H₅⁴⁺ as an irregular cluster: a two-sided bound from Temple's inequality, with the next level bounded by Sturmians

An electron moves around these fixed nuclei, with positions (x, y, z) in bohr:
  1: charge 1 at (−0.67, −0.3, 0)
  2: charge 1 at (0.17, −0.09, 0.49)
  3: charge 1 at (−0.77, 0.38, −0.14)
  4: charge 1 at (0.52, −0.43, −0.29)
  5: charge 1 at (0.75, 0.45, −0.06)
E is the ground-state energy. In atomic units, without the constant repulsion between the nuclei, H = −∇²/2 + V, where V is the sum over the nuclei of −(charge)/(distance from the nucleus). Write Δ for ∇².
A variational calculation with many Gaussians gives E ≈ −4.4338 (computed). It guides the search, but the proof does not rely on it. The task is to bound E from both sides, without a basis set. Proved bounds are rounded outwards at each step, and the window comes from the printed bounds.

Let E₁ be the next level. On these states (H − E)(H − E₁) ≥ 0, as no level lies between. For a trial state with mean ⟨H⟩ < E₁ and variance σ² = ⟨H²⟩ − ⟨H⟩², that gives
  ⟨H⟩ − σ²/(E₁ − ⟨H⟩) ≤ E ≤ ⟨H⟩ (Temple's inequality).
E₁ may be replaced by a proved lower bound that is still above ⟨H⟩, but not by a variational estimate, which is too high. So first bound E₁ from below.

Let T = (k² − ∇²)/2. By the Birman–Schwinger principle, H has as many levels below −k²/2 as −kT⁻¹V has eigenvalues above k. For one nucleus of charge Z, that operator's eigenvalues are Z/n, and its eigenfunctions are the Sturmians of shell n, which are hydrogen-like orbitals that all have the exponent k. Keep the shells n ≤ N on each nucleus, and raise its other eigenvalues to Z/(N + 1). In the inner product ⟨f|T|g⟩, that gives
  −kT⁻¹V ≤ C + F,
where the number C is the sum of Z/(N + 1) over the nuclei, and F is the sum of Z(1/n − 1/(N + 1)) times the projection on each shell that is kept. F has finite rank, so its eigenvalues are those of a small matrix of the Sturmians' overlaps. These are polynomials times exponentials, such as (1 + kR) exp(−kR) for two 1s Sturmians a distance R apart. If C plus F's second largest eigenvalue on these states is at most k, then E₁ ≥ −k²/2. Here are the smallest such k, rounded up, as shells are added:
  N | size of the matrix | C | k | F's two largest eigenvalues | −k²/2, rounded down
  1 | 5 | 2.500 | 3.1 | 0.812, 0.593 | −4.81
  2 | 25 | 1.667 | 2.6 | 1.551, 0.923 | −3.38
  3 | 70 | 1.250 | 2.5 | 1.994, 1.245 | −3.13
At k = 2.5, the condition was verified in interval arithmetic, which proves E₁ ≥ −3.13.

Terms that are alike share a coefficient, and are written as sums:
  Σ is over all the nuclei
  Σ_A is over nucleus 1
  Σ_B is over nucleus 2
  Σ_D is over nucleus 4
  Σ_F is over nucleus 5
  Σ_K is over the pair (1, 3), 0.70 apart
  Σ_L is over the pair (2, 4), 0.92 apart
  Σ_M is over the pair (2, 5), 0.96 apart
  Σ_N is over the pair (4, 5), 0.94 apart
  Σ_O is over the pair (1, 2), 0.99 apart
  Σ_U is over the triple (1, 2, 3)
Inside a sum, a, b and d are the electron's distances from the first, second and third nucleus. So |∇a| = 1 and Δa = 2/a, and c = ∇a·∇b is the cosine of the angle between the directions to the two nuclei. Also r² = x² + y² + z².

Now take ψ = P, with P a combination of Slater-like functions, so that Hψ = VP − ΔP/2. The variance is the mean square of Hψ/ψ − ⟨H⟩, the deviation of the local energy. The tables of regions show where that is large, but do not steer the search. Each round scans a fixed list of functions, with exponents and constants sized from the variational calculation, skipping any that are nearly combinations of those in use. Of the candidates that do not raise ⟨H⟩ too far, it keeps the one that gives the least σ². The others shown are sampled afterwards, favouring a low σ² or ⟨H⟩ but leaving out near-ties with the one kept. These rounds are only computed, and the last state is then treated rigorously.

Using the computed E, draw an exponent at random near 0.9√(−2E), and round it. Start with equal orbitals on all the nuclei, P = Σ(exp(−2.8a)).
Then ⟨H⟩ ≈ −4.12 and σ² ≈ 8.8. Temple's correction is about 8.8/0.99 ≈ 8.9.

Round 1. The variance comes from these regions:
  region | probability | share of σ² | mean deviation there
  within 0.3 of nucleus 1 | 4% | 16% | 3
  within 0.3 of nucleus 2 | 4% | 16% | 3
  within 0.3 of nucleus 3 | 4% | 18% | 4
  within 0.3 of nucleus 4 | 4% | 18% | 4
  within 0.3 of nucleus 5 | 4% | 20% | 4
  in between | 75% | 12% | −0.8
  over 1 from every nucleus | 5% | under 0.5% | −0.7
Some of the candidates have these Laplacians:
  f = exp(−2.8√(2 + r²)), Δf = (7.84r²/(2 + r²) + 2.8r²/((2 + r²)√(2 + r²)) − 8.4/√(2 + r²)) exp(−2.8√(2 + r²)).
  f = Σ_D(a exp(−4a)), Δf = Σ_D((2/a − 16 + 16a) exp(−4a)).
  f = Σ_O((a + b) exp(−1.4a − 1.4b)), Δf = Σ_O((2/a − 2.8(a + b)/a + 2/b − 2.8(a + b)/b − 5.6(1 + c) + 3.92(1 + c)(a + b)) exp(−1.4a − 1.4b)).
  f = Σ_D(exp(−2.8a)/(2 + a)), Δf = Σ_D((−5.6/(a(2 + a)) + 7.84/(2 + a) − 2/(a(2 + a)²) + 5.6/(2 + a)² + 2/(2 + a)³) exp(−2.8a)).
  f = Σ_O((a − b)² exp(−1.4a − 1.4b)), Δf = Σ_O((4(a − b)/a − 2.8(a − b)²/a − 4(a − b)/b − 2.8(a − b)²/b + 4(1 − c) + 3.92(1 + c)(a − b)²) exp(−1.4a − 1.4b)).
With the coefficients that minimize σ² for each of the 90 candidates, the results include:
  function | its coefficient | ⟨H⟩ | σ²
  exp(−2.8√(2 + r²)) | 100 | −4.389 | 0.233
  Σ_D(a exp(−4a)) | 3.2 | −4.163 | 5.72
  Σ_O((a + b) exp(−1.4a − 1.4b)) | 9.7 | −4.277 | 0.498
  Σ_D(exp(−2.8a)/(2 + a)) | −0.68 | −4.120 | 8.44
  Σ_O((a − b)² exp(−1.4a − 1.4b)) | −1.7 | −4.144 | 7.24
Keep exp(−2.8√(2 + r²)). Rounded, P = Σ(exp(−2.8a)) + 100 exp(−2.8√(2 + r²)).
Then ⟨H⟩ ≈ −4.39 and σ² ≈ 0.23. Temple's correction is about 0.23/1.3 ≈ 0.18.

Round 2. The variance comes from these regions:
  region | probability | share of σ² | mean deviation there
  within 0.3 of nucleus 1 | 2% | 7% | −0.6
  within 0.3 of nucleus 2 | 3% | 8% | −0.7
  within 0.3 of nucleus 3 | 2% | 8% | −0.1
  within 0.3 of nucleus 4 | 2% | 5% | −0.3
  within 0.3 of nucleus 5 | 2% | 8% | 0.1
  in between | 78% | 52% | −0.01
  over 1 from every nucleus | 11% | 12% | 0.5
Some of the candidates have these Laplacians:
  f = Σ_L(exp(−1.4a − 1.4b)/(a + b)), Δf = Σ_L((−2.8/(a(a + b)) − 2.8/(b(a + b)) + 3.92(1 + c)/(a + b) − 2/(a(a + b)²) − 2/(b(a + b)²) + 5.6(1 + c)/(a + b)² + 4(1 + c)/(a + b)³) exp(−1.4a − 1.4b)).
  f = exp(−2.8√(0.5 + r²)), Δf = (7.84r²/(0.5 + r²) + 2.8r²/((0.5 + r²)√(0.5 + r²)) − 8.4/√(0.5 + r²)) exp(−2.8√(0.5 + r²)).
  f = x² exp(−2.8√(0.5 + r²))/(0.5 + r²), Δf = (2/(0.5 + r²) − 19.6x²/((0.5 + r²)√(0.5 + r²)) − 14x²/(0.5 + r²)² + 7.84r²x²/(0.5 + r²)² + 14r²x²/((0.5 + r²)²√(0.5 + r²)) + 8r²x²/(0.5 + r²)³) exp(−2.8√(0.5 + r²)).
  f = Σ_A(a³ exp(−2.8a)), Δf = Σ_A((12a − 22.4a² + 7.84a³) exp(−2.8a)).
  f = Σ_B(exp(−10a)), Δf = Σ_B((100 − 20/a) exp(−10a)).
With the coefficients that minimize σ² for each of the 89 candidates, the results include:
  function | its coefficient | ⟨H⟩ | σ²
  Σ_U(exp(−0.94a − 0.94b − 0.94d)) | 5.7 | −4.398 | 0.147
  Σ_L(exp(−1.4a − 1.4b)/(a + b)) | 0.94 | −4.395 | 0.202
  exp(−2.8√(0.5 + r²)) | 5.2 | −4.407 | 0.196
  x² exp(−2.8√(0.5 + r²))/(0.5 + r²) | 7.1 | −4.396 | 0.178
  Σ_A(a³ exp(−2.8a)) | −1.2 | −4.401 | 0.203
  Σ_B(exp(−10a)) | no gain (meaning under about 1%)
Keep Σ_U(exp(−0.94a − 0.94b − 0.94d)). Rounded, P = Σ(exp(−2.8a)) + 100 exp(−2.8√(2 + r²)) + 6 Σ_U(exp(−0.94a − 0.94b − 0.94d)).
Then ⟨H⟩ ≈ −4.40 and σ² ≈ 0.15. Temple's correction is about 0.15/1.3 ≈ 0.12.

Round 3. The variance comes from these regions:
  region | probability | share of σ² | mean deviation there
  within 0.3 of nucleus 1 | 3% | 2% | −0.04
  within 0.3 of nucleus 2 | 3% | 9% | −0.6
  within 0.3 of nucleus 3 | 3% | 5% | 0.2
  within 0.3 of nucleus 4 | 2% | 9% | −0.8
  within 0.3 of nucleus 5 | 1% | 7% | −0.3
  in between | 79% | 58% | within ±0.005
  over 1 from every nucleus | 9% | 10% | 0.37
Some of the candidates have these Laplacians:
  f = Σ_F(a exp(−2.8a)), Δf = Σ_F((2/a − 11.2 + 7.84a) exp(−2.8a)).
  f = Σ_L(exp(−2a − 2b)), Δf = Σ_L((−4/a − 4/b + 8 + 8c) exp(−2a − 2b)).
  f = Σ_L(exp(−1.4a − 1.4b)), Δf = Σ_L((−2.8/a − 2.8/b + 3.92(1 + c)) exp(−1.4a − 1.4b)).
With the coefficients that minimize σ² for each of the 88 candidates, the results include:
  function | its coefficient | ⟨H⟩ | σ²
  Σ_F(a exp(−2.8a)) | 0.42 | −4.399 | 0.142
  Σ_L(exp(−2a − 2b)) | 3.5 | −4.412 | 0.0958
  Σ_L(exp(−1.4a − 1.4b)) | 3.5 | −4.418 | 0.0793
  Σ_L(exp(−1.4a − 1.4b)/(a + b)) | 1.3 | −4.407 | 0.111
Keep Σ_L(exp(−1.4a − 1.4b)). Rounded, P = Σ(exp(−2.8a)) + 100 exp(−2.8√(2 + r²)) + 7 Σ_U(exp(−0.94a − 0.94b − 0.94d)) + 4 Σ_L(exp(−1.4a − 1.4b)).
Then ⟨H⟩ ≈ −4.420 and σ² ≈ 0.082. Temple's correction is about 0.082/1.3 ≈ 0.063.

Round 4. The variance comes from these regions:
  region | probability | share of σ² | mean deviation there
  within 0.3 of nucleus 1 | 3% | 3% | −0.26
  within 0.3 of nucleus 2 | 4% | 5% | 0.03
  within 0.3 of nucleus 3 | 2% | 4% | 0.03
  within 0.3 of nucleus 4 | 2% | 10% | 0.1
  within 0.3 of nucleus 5 | 1% | 15% | −0.9
  in between | 79% | 53% | −0.01
  over 1 from every nucleus | 9% | 10% | 0.30
Some of the candidates have these Laplacians:
  f = Σ_O((b² − a²) exp(−4b)), Δf = Σ_O((8a²/b − 24b − 16a² + 16ac + 16b²) exp(−4b)).
  f = Σ_A(a exp(−10a)), Δf = Σ_A((2/a − 40 + 100a) exp(−10a)).
  f = Σ_N(exp(−0.56a − 2.24b)), Δf = Σ_N((−1.12/a − 4.48/b + 0.3136(17 + 8c)) exp(−0.56a − 2.24b)).
  f = Σ_N((a − b)² exp(−1.4a − 1.4b)), Δf = Σ_N((4(a − b)/a − 2.8(a − b)²/a − 4(a − b)/b − 2.8(a − b)²/b + 4(1 − c) + 3.92(1 + c)(a − b)²) exp(−1.4a − 1.4b)).
  f = Σ_N(exp(−1.4a − 2.8b)), Δf = Σ_N((−2.8/a − 5.6/b + 1.96(5 + 4c)) exp(−1.4a − 2.8b)).
With the coefficients that minimize σ² for each of the 87 candidates, the results include:
  function | its coefficient | ⟨H⟩ | σ²
  Σ_O((b² − a²) exp(−4b)) | no gain
  Σ_A(a exp(−10a)) | no gain
  Σ_N(exp(−0.56a − 2.24b)) | 1.1 | −4.425 | 0.0635
  Σ_N((a − b)² exp(−1.4a − 1.4b)) | −0.45 | −4.419 | 0.0759
  Σ_N(exp(−1.4a − 2.8b)) | 1.6 | −4.423 | 0.0661
Keep Σ_N(exp(−0.56a − 2.24b)). Rounded, P = Σ(exp(−2.8a)) + 120 exp(−2.8√(2 + r²)) + 9 Σ_U(exp(−0.94a − 0.94b − 0.94d)) + 5 Σ_L(exp(−1.4a − 1.4b)) + Σ_N(exp(−0.56a − 2.24b)).
Then ⟨H⟩ ≈ −4.424 and σ² ≈ 0.065. Temple's correction is about 0.065/1.3 ≈ 0.050.

Round 5. The variance comes from these regions:
  region | probability | share of σ² | mean deviation there
  within 0.3 of nucleus 1 | 3% | 9% | −0.38
  within 0.3 of nucleus 2 | 4% | 4% | −0.12
  within 0.3 of nucleus 3 | 2% | 2% | −0.15
  within 0.3 of nucleus 4 | 2% | 4% | −0.09
  within 0.3 of nucleus 5 | 2% | 13% | −0.3
  in between | 79% | 56% | within ±0.005
  over 1 from every nucleus | 8% | 12% | 0.29
Some of the candidates have these Laplacians:
  f = Σ_O(exp(−2a − 2b)), Δf = Σ_O((−4/a − 4/b + 8 + 8c) exp(−2a − 2b)).
  f = Σ_N(exp(−2.8b)/(2 + a)), Δf = Σ_N((−5.6/(b(2 + a)) + 7.84/(2 + a) − 2/(a(2 + a)²) + 5.6c/(2 + a)² + 2/(2 + a)³) exp(−2.8b)).
  f = Σ_M(ab exp(−5a − 5b)), Δf = Σ_M((2a/b + 2b/a − 10a(2 + c) − 10b(2 + c) + 2c + 50ab(1 + c)) exp(−5a − 5b)).
  f = Σ_A(a² exp(−2.8a)), Δf = Σ_A((6 − 16.8a + 7.84a²) exp(−2.8a)).
With the coefficients that minimize σ² for each of the 86 candidates, the results include:
  function | its coefficient | ⟨H⟩ | σ²
  Σ_O(exp(−2a − 2b)) | no gain
  Σ_N(exp(−2.8b)/(2 + a)) | −7.4 | −4.4274 | 0.0434
  Σ_M(ab exp(−5a − 5b)) | 110 | −4.4276 | 0.0462
  Σ_A(a² exp(−2.8a)) | −1.7 | −4.4265 | 0.0554
  Σ_N((a − b)² exp(−1.4a − 1.4b)) | −1.1 | −4.4269 | 0.0507
Keep Σ_N(exp(−2.8b)/(2 + a)). Rounded, P = Σ(exp(−2.8a)) + 100 exp(−2.8√(2 + r²)) + 9 Σ_U(exp(−0.94a − 0.94b − 0.94d)) + 5 Σ_L(exp(−1.4a − 1.4b)) + 6 Σ_N(exp(−0.56a − 2.24b)) − 7.4 Σ_N(exp(−2.8b)/(2 + a)).
Then ⟨H⟩ ≈ −4.427 and σ² ≈ 0.044. Temple's correction is about 0.044/1.3 ≈ 0.034.

Round 6. The variance comes from these regions:
  region | probability | share of σ² | mean deviation there
  within 0.3 of nucleus 1 | 3% | 7% | −0.28
  within 0.3 of nucleus 2 | 4% | 7% | −0.12
  within 0.3 of nucleus 3 | 2% | 4% | −0.04
  within 0.3 of nucleus 4 | 2% | 9% | 0.04
  within 0.3 of nucleus 5 | 2% | 4% | −0.02
  in between | 79% | 57% | −0.01
  over 1 from every nucleus | 8% | 12% | 0.24
Some of the candidates have these Laplacians:
  f = Σ_N(exp(−1.4a − 1.4b)/(a + b)), Δf = Σ_N((−2.8/(a(a + b)) − 2.8/(b(a + b)) + 3.92(1 + c)/(a + b) − 2/(a(a + b)²) − 2/(b(a + b)²) + 5.6(1 + c)/(a + b)² + 4(1 + c)/(a + b)³) exp(−1.4a − 1.4b)).
  f = Σ_M((a + b)² exp(−1.4a − 1.4b)), Δf = Σ_M((4(a + b)/a − 2.8(a + b)²/a + 4(a + b)/b − 2.8(a + b)²/b + 4(1 + c) − 11.2(1 + c)(a + b) + 3.92(1 + c)(a + b)²) exp(−1.4a − 1.4b)).
  f = Σ_M(exp(−2.8a)/(1 + b)), Δf = Σ_M((−5.6/(a(1 + b)) + 7.84/(1 + b) − 2/(b(1 + b)²) + 5.6c/(1 + b)² + 2/(1 + b)³) exp(−2.8a)).
With the coefficients that minimize σ² for each of the 85 candidates, the results include:
  function | its coefficient | ⟨H⟩ | σ²
  Σ_L(exp(−1.4a − 1.4b)/(a + b)) | −1.5 | −4.4278 | 0.0373
  Σ_N(exp(−1.4a − 1.4b)/(a + b)) | no gain
  Σ_M((a + b)² exp(−1.4a − 1.4b)) | −0.69 | −4.4296 | 0.0321
  Σ_M(exp(−2.8a)/(1 + b)) | 0.25 | −4.4273 | 0.0426
  Σ_N(exp(−1.4a − 2.8b)) | no gain
Keep Σ_M((a + b)² exp(−1.4a − 1.4b)). Rounded, P = Σ(exp(−2.8a)) + 120 exp(−2.8√(2 + r²)) + 8 Σ_U(exp(−0.94a − 0.94b − 0.94d)) + 4 Σ_L(exp(−1.4a − 1.4b)) + 6 Σ_N(exp(−0.56a − 2.24b)) − 8 Σ_N(exp(−2.8b)/(2 + a)) − 0.7 Σ_M((a + b)² exp(−1.4a − 1.4b)).
Then ⟨H⟩ ≈ −4.429 and σ² ≈ 0.033. Temple's correction is about 0.033/1.3 ≈ 0.025.

Round 7. The variance comes from these regions:
  region | probability | share of σ² | mean deviation there
  within 0.3 of nucleus 1 | 3% | 12% | −0.33
  within 0.3 of nucleus 2 | 4% | 6% | −0.15
  within 0.3 of nucleus 3 | 2% | 5% | −0.08
  within 0.3 of nucleus 4 | 2% | 7% | −0.06
  within 0.3 of nucleus 5 | 2% | 4% | −0.05
  in between | 80% | 52% | 0.01
  over 1 from every nucleus | 7% | 14% | 0.13
Some of the candidates have these Laplacians:
  f = Σ_K(exp(−2.8a)/(1 + b)), Δf = Σ_K((−5.6/(a(1 + b)) + 7.84/(1 + b) − 2/(b(1 + b)²) + 5.6c/(1 + b)² + 2/(1 + b)³) exp(−2.8a)).
  f = Σ_M(exp(−2.8b)/(2 + a)), Δf = Σ_M((−5.6/(b(2 + a)) + 7.84/(2 + a) − 2/(a(2 + a)²) + 5.6c/(2 + a)² + 2/(2 + a)³) exp(−2.8b)).
  f = Σ_F(exp(−2.8a)), Δf = Σ_F((7.84 − 5.6/a) exp(−2.8a)).
With the coefficients that minimize σ² for each of the 84 candidates, the results include:
  function | its coefficient | ⟨H⟩ | σ²
  Σ_K(exp(−2.8a)/(1 + b)) | 0.40 | −4.4299 | 0.0294
  Σ_M(exp(−2.8b)/(2 + a)) | 6.0 | −4.4304 | 0.0278
  Σ_D(a exp(−4a)) | 0.53 | −4.4297 | 0.0293
  Σ_L(exp(−1.4a − 1.4b)/(a + b)) | −1.3 | −4.4303 | 0.0270
  Σ_F(exp(−2.8a)) | no gain
Keep Σ_L(exp(−1.4a − 1.4b)/(a + b)). Rounded, P = Σ(exp(−2.8a)) + 110 exp(−2.8√(2 + r²)) + 8 Σ_U(exp(−0.94a − 0.94b − 0.94d)) + 6 Σ_L(exp(−1.4a − 1.4b)) + 5.7 Σ_N(exp(−0.56a − 2.24b)) − 7.4 Σ_N(exp(−2.8b)/(2 + a)) − 0.7 Σ_M((a + b)² exp(−1.4a − 1.4b)) − 1.3 Σ_L(exp(−1.4a − 1.4b)/(a + b)).
Then ⟨H⟩ ≈ −4.430 and σ² ≈ 0.028. Temple's correction is about 0.028/1.3 ≈ 0.022.
One more round still finds a gain, but only seven rounds were planned, so stop here.

For the last state kept, integration with interval arithmetic on boxes, with separate bounds at the nuclei and far away, gives −4.4314 ≤ ⟨H⟩ ≤ −4.4287 and σ² ≤ 0.0280. Temple's correction is at most 0.0280/1.29 ≤ 0.0218, which proves −4.4532 ≤ E ≤ −4.4287, a window of 0.025.